Three spin-½ fermions in a harmonic trap with a barrier, in one dimension

Three spin-½ fermions (ħ = m = 1) move in the continuum on the whole line, in the potential v(x) = 0.25x² + 3 exp(−(x − 0.25)²/0.25). They have the Gaussian repulsion w(r) = 4 exp(−r²). E is the lowest doublet, and E′ the lowest quartet.

Bounds, including those on v, orbital energies and Onsager's cost, are rounded outwards (lower ones down, upper ones up). Gaps come from the printed numbers.

Cutting the line at ±7 with Neumann conditions can only lower E, and v ≥ 12.250 outside. With one, two or three particles out there, their repulsion dropped and the rest bounded as below, the energy is at least 2.336 + 12.250 = 14.586, 0.945 + 2 × 12.250 = 25.445 or 3 × 12.250 = 36.750. So a lower bound for |x| < 7 holds on the whole line, up to 14.586.

Inside the cuts, orbitals 1 to 5 have energies of at least 0.945, 1.310, 2.213, 2.746, 3.493. Dropping w gives E ≥ 2 × 0.945 + 1.310 = 3.200.

Onsager: w is positive definite, so the three particles with countercharges 0.5, 0.7 and 0.8 at −2.25, −0.75 and 1.75 have energy ≥ 0, self-terms included. In place of their repulsion, v gains 0.5w(|x + 2.25|) + 0.7w(|x + 0.75|) + 0.8w(|x − 1.75|), at a cost of ½(3 + 0.5² + 0.7² + 0.8²)w(0) + 0.35w(1.5) + 0.56w(2.5) + 0.4w(4) ≤ 8.912. The new levels inside the cuts give E ≥ 2 × 3.442 + 3.611 − 8.912 = 1.583, worse than dropping w.

A preliminary trial state gives E ≤ 5.14. Bazley's inequality w ≥ P[P(w + c)⁻¹P]⁻¹P − c holds for any projection P and shift c > 0. If P keeps the orbital products with energy under the cutoff 5.14 + 3c, all others stay at or above 5.14, and a finite matrix gives the bound. Projected singly, the pairs in the orbitals (1,1,2), even or odd under exchange, would trade means for harmonic means:
pair | number | ⟨w⟩ | 1/⟨1/(w + 0.2)⟩ − 0.2
(1,1) even | 1 | 2.306 | 0.871
(1,2) odd | 1.5 | 0.358 − 0.236 ≈ 0.122 | 0.036
(1,2) even | 0.5 | 0.358 + 0.236 ≈ 0.594 | 0.083
First order is about 3.200 + 2.306 + 1.5 × 0.122 + 0.5 × 0.594 ≈ 5.986. The cutoff 5.74 keeps 13 doublets and gives 4.834. The best trial state's main configurations in the first eight orbitals have these uncertified weights.
orbitals | energy | in that matrix's lowest state | in the best trial state
(1,1,2) | 2 × 0.945 + 1.310 = 3.200 | 0.6754 | 0.5923
(1,2,3) | 0.945 + 1.310 + 2.213 = 4.468 | 0.1457 | 0.1053
(1,2,5) | 0.945 + 1.310 + 3.493 = 5.748 | left out | 0.0855
(2,3,3) | 1.310 + 2 × 2.213 = 5.736 | 0.0660 | 0.0853
(1,2,4) | 0.945 + 1.310 + 2.746 = 5.001 | 0.0315 | 0.0553
(1,1,4) | 2 × 0.945 + 2.746 = 4.636 | 0.0056 | 0.0237
(2,3,4) | 1.310 + 2.213 + 2.746 = 6.269 | left out | 0.0072
all others | – | 0.0758 | 0.0454

Rayleigh–Ritz with walls at ±7 gives upper bounds, and gaps are relative to w's effect, 1.94.
c | cutoff | Neumann states | lower | upper | gap | time
0.2 | 5.74 | 13 | 4.83 | 5.45 | 32% | 30 ms
0.7 | 7.24 | 36 | 5.093 | 5.164 | 3.7% | 30 ms
1.5 | 9.64 | 101 | 5.126 | 5.141 | 0.77% | 40 ms
3 | 14.14 | 377 | 5.1339 | 5.1359 | 0.10% | 0.11 s
5 | 20.14 | 1159 | 5.13500 | 5.13531 | 0.016% | 0.85 s
So 5.13500 ≤ E ≤ 5.13531. The trial state has ⟨Σw⟩ ≈ 1.07 and largest natural occupations 1.664, 0.992, 0.300, 0.030.

The same method encloses the other state.
state | bound without w (inside the cuts) | main orbitals and weight | lower | upper | minus E
lowest quartet | 4.468 | (1,2,3), 86% | 5.339944 | 5.339976 | [0.204634, 0.204976]

Other repulsions give:
w | E | E′ − E
0.4 exp(−r²) | [3.47194, 3.47209] | [1.11145, 1.11163]
exp(−r²) | [3.84914, 3.84956] | [0.89231, 0.89278]
2 exp(−r²) | [4.39324, 4.39368] | [0.58007, 0.58058]
6 exp(−r²) | [5.5367, 5.5425] | [0.06900, 0.07514]